Bounds on the magnetization curve of the spin-3/2 Heisenberg antiferromagnet on the triangular kagome lattice, J = (2/3, 1)

Spins 3/2 sit on the infinite triangular kagome lattice (a kagome lattice with a small triangle set into each triangle). Its 2D cell has nine sites (A1 to A3, B1 to B6), and B5(0,−1) is B5 shifted by (0,−1) cells. Each cell's 18 bonds form two symmetry classes:
class 1, J₁ = 2/3: A1–B1, A1–B3, A1–B5(0,−1), A1–B6(0,−1), A2–B1, A2–B2, A2–B4, A2–B5, A3–B2, A3–B3, A3–B4(−1,0), A3–B6(−1,0) (making a connected net)
class 2, J₂ = 1: B1–B2, B1–B3, B2–B3, B4–B5, B4–B6, B5–B6 (making triangles)
H = Σ J Sᵢ·Sⱼ − h Σ Sᶻᵢ counts each bond once, with ħ = 1. Bound the ground-state energy per site e at every h ≥ 0, and the field h* at which all spins become polarized.

Decimal bounds and ranges are rounded outwards (lower ends down, upper ends up). Gaps come from the rounded bounds.

Let c₁, c₂ be the mean of ⟨S·S⟩ over each class, and m that of ⟨Sᶻ⟩, which by site letter is m = (1/3)m(A) + (2/3)m(B). Then e = (8/9)c₁ + (2/3)c₂ − hm. A piece with total spin T has Tᶻ ≤ T, so any rising line under its levels, plotted against T, is an operator inequality in Tᶻ. Averaged over the piece's symmetry copies, it holds for these means in any state. S₁, S₂, … are a piece's spins as listed, and a sum of spins shares its letter with its quantum number.

The bond A1–B1 has levels −15/4, −11/4, −3/4, 9/4 at T = 0, 1, 2, 3, so c₁ ≥ max[−15/4, m(A) + m(B) − 15/4, 2m(A) + 2m(B) − 19/4, 3m(A) + 3m(B) − 27/4].
The bond B1–B2 likewise gives c₂ ≥ max[−15/4, 2m(B) − 15/4, 4m(B) − 19/4, 6m(B) − 27/4].
(a) On the triangle {A2, B1, B2}, T = S₁+S₂+S₃ gives S₁·S₂ + S₁·S₃ + S₂·S₃ = (1/2)T(T+1) − 45/8. Its lowest level for each T is −21/4, −15/4, −5/4, 9/4, 27/4 at T = 1/2, 3/2, 5/2, 7/2, 9/2, and Tᶻ averages to m(A) + 2m(B). So
  2c₁ + c₂ ≥ max[−21/4, (3/2)m(A) + 3m(B) − 6, (5/2)m(A) + 5m(B) − 15/2, (7/2)m(A) + 7m(B) − 10, (9/2)m(A) + 9m(B) − 27/2].
(b) The triangle {B1, B2, B3} has the levels of (a), and Tᶻ averages to 3m(B). So
  3c₂ ≥ max[−21/4, (9/2)m(B) − 6, (15/2)m(B) − 15/2, (21/2)m(B) − 10, (27/2)m(B) − 27/2].

Minimizing e under these, with c₁ ≤ 9/4, c₂ ≤ 9/4, |m(A)| ≤ 3/2 and |m(B)| ≤ 3/2, gives a broken line:
h | optimal c₁, c₂ | optimal m(A), m(B) | e ≥
0 to 2 | −7/4, −7/4 | 1/6, 1/6 | −49/18 − (1/6)h
2 to 10/3 | −1, −7/4 | 7/6, 1/6 | −37/18 − (1/2)h
10/3 to 23/6 | −7/12, −7/4 | 3/2, 1/6 | −91/54 − (11/18)h
23/6 to 11/2 | 0, −5/4 | 3/2, 1/2 | −5/6 − (5/6)h
11/2 to 35/6 | 3/4, −5/12 | 3/2, 5/6 | 7/18 − (19/18)h
35/6 to 43/6 | 25/24, 1/6 | 3/2, 1 | 28/27 − (7/6)h
43/6 to 15/2 | 3/2, 3/4 | 3/2, 7/6 | 11/6 − (23/18)h
above 15/2 | 9/4, 9/4 | 3/2, 3/2 | 7/2 − (3/2)h
As e is concave in h, and its slope is at least −3/2, only the corners need proof, each by a positive combination of the inequalities. For example:
  h = 0: e = (4/9)(2c₁ + c₂) + (2/9)c₂ ≥ −7/3 − 7/18 = −49/18
  h = 11/2: e = (5/18)(−m(A)) + (2/9)(4c₁ + 2c₂ − 7m(A) − 14m(B)) + (1/9)(2c₂ − 5m(B)) ≥ −5/12 − 40/9 − 5/9 = −65/12
  h = 15/2: e = (1/2)(−m(A)) + (2/9)(4c₁ + 2c₂ − 9m(A) − 18m(B)) + (1/9)(2c₂ − 9m(B)) ≥ −3/4 − 6 − 1 = −31/4

Trial states give upper bounds. In the cone state the spins have azimuth 0° at A1, 120° at A2, 240° at A3, 240° at B1, 0° at B2, 120° at B3, 0° at B4, 240° at B5, 120° at B6 in every cell, and one polar angle θ. So e ≤ −(7/4) sin²θ + (7/2) cos²θ − (3/2)h cos θ, which is least at cos θ = (1/7)h, up to 1.
State 1 has each class-2 triangle at its lowest level with T = Tᶻ = 1/2, shared equally by its sites, and the other spins up: c₁ = 1/4, c₂ = −7/4 and m = 11/18, so e ≤ −17/18 − (11/18)h.
State 2 has each class-2 triangle at its lowest level with T = Tᶻ = 3/2, shared equally by its sites, and the other spins up: c₁ = 3/4, c₂ = −5/4 and m = 5/6, so e ≤ −1/6 − (5/6)h.
State 3 has each class-2 triangle at its lowest level with T = Tᶻ = 5/2, shared equally by its sites, and the other spins up: c₁ = 5/4, c₂ = −5/12 and m = 19/18, so e ≤ 5/6 − (19/18)h.
State 4 has each class-2 triangle at its lowest level with T = Tᶻ = 7/2, shared equally by its sites, and the other spins up: c₁ = 7/4, c₂ = 3/4 and m = 23/18, so e ≤ 37/18 − (23/18)h.
State 5 has all spins up: c₁ = 9/4, c₂ = 9/4 and m = 3/2, so e ≤ 7/2 − (3/2)h.

The pieces are added one at a time below. Gaps are relative to 1.750, the size of the trial energy at h = 0. The last column is what the inequalities allow once e is at most the trial energy, before that is rounded.
h | e ≥ from bonds | with (a) | with (b) | e ≤ | gap | m over its saturated value
0 | −5.834 | −3.167 | −2.723 | −1.750 (cone) | 56% | ≤ 0.40
2 | −5.834 | −3.500 | −3.056 | −2.178 (cone) | 50% | ≤ 0.62
4 | −6.278 | −4.500 | −4.167 | −3.500 (state 2) | 38% | 0.14 to 0.81
6 | −7.500 | −6.167 | −5.963 | −5.611 (state 4) | 20% | 0.48 to 0.96

Above h = 15/2 the lower bound equals the polarized state's energy, so h* ≤ 15/2. The cone is lower than that state up to h = 7. Small tilts εu, with u = 2, 0, −2, −3, 3, 0, 3, −3, 0 on A1, A2, A3, B1, B2, B3, B4, B5, B6, do better. As Σ(uᵢ − uⱼ)² is 152 and 108 by class, they change a cell's energy by ε²/2 times hΣSᵢuᵢ² − ΣJSᵢSⱼ(uᵢ − uⱼ)² = 66h − 471, which is negative for h < 157/22. So 7.136 ≤ h* ≤ 7.500.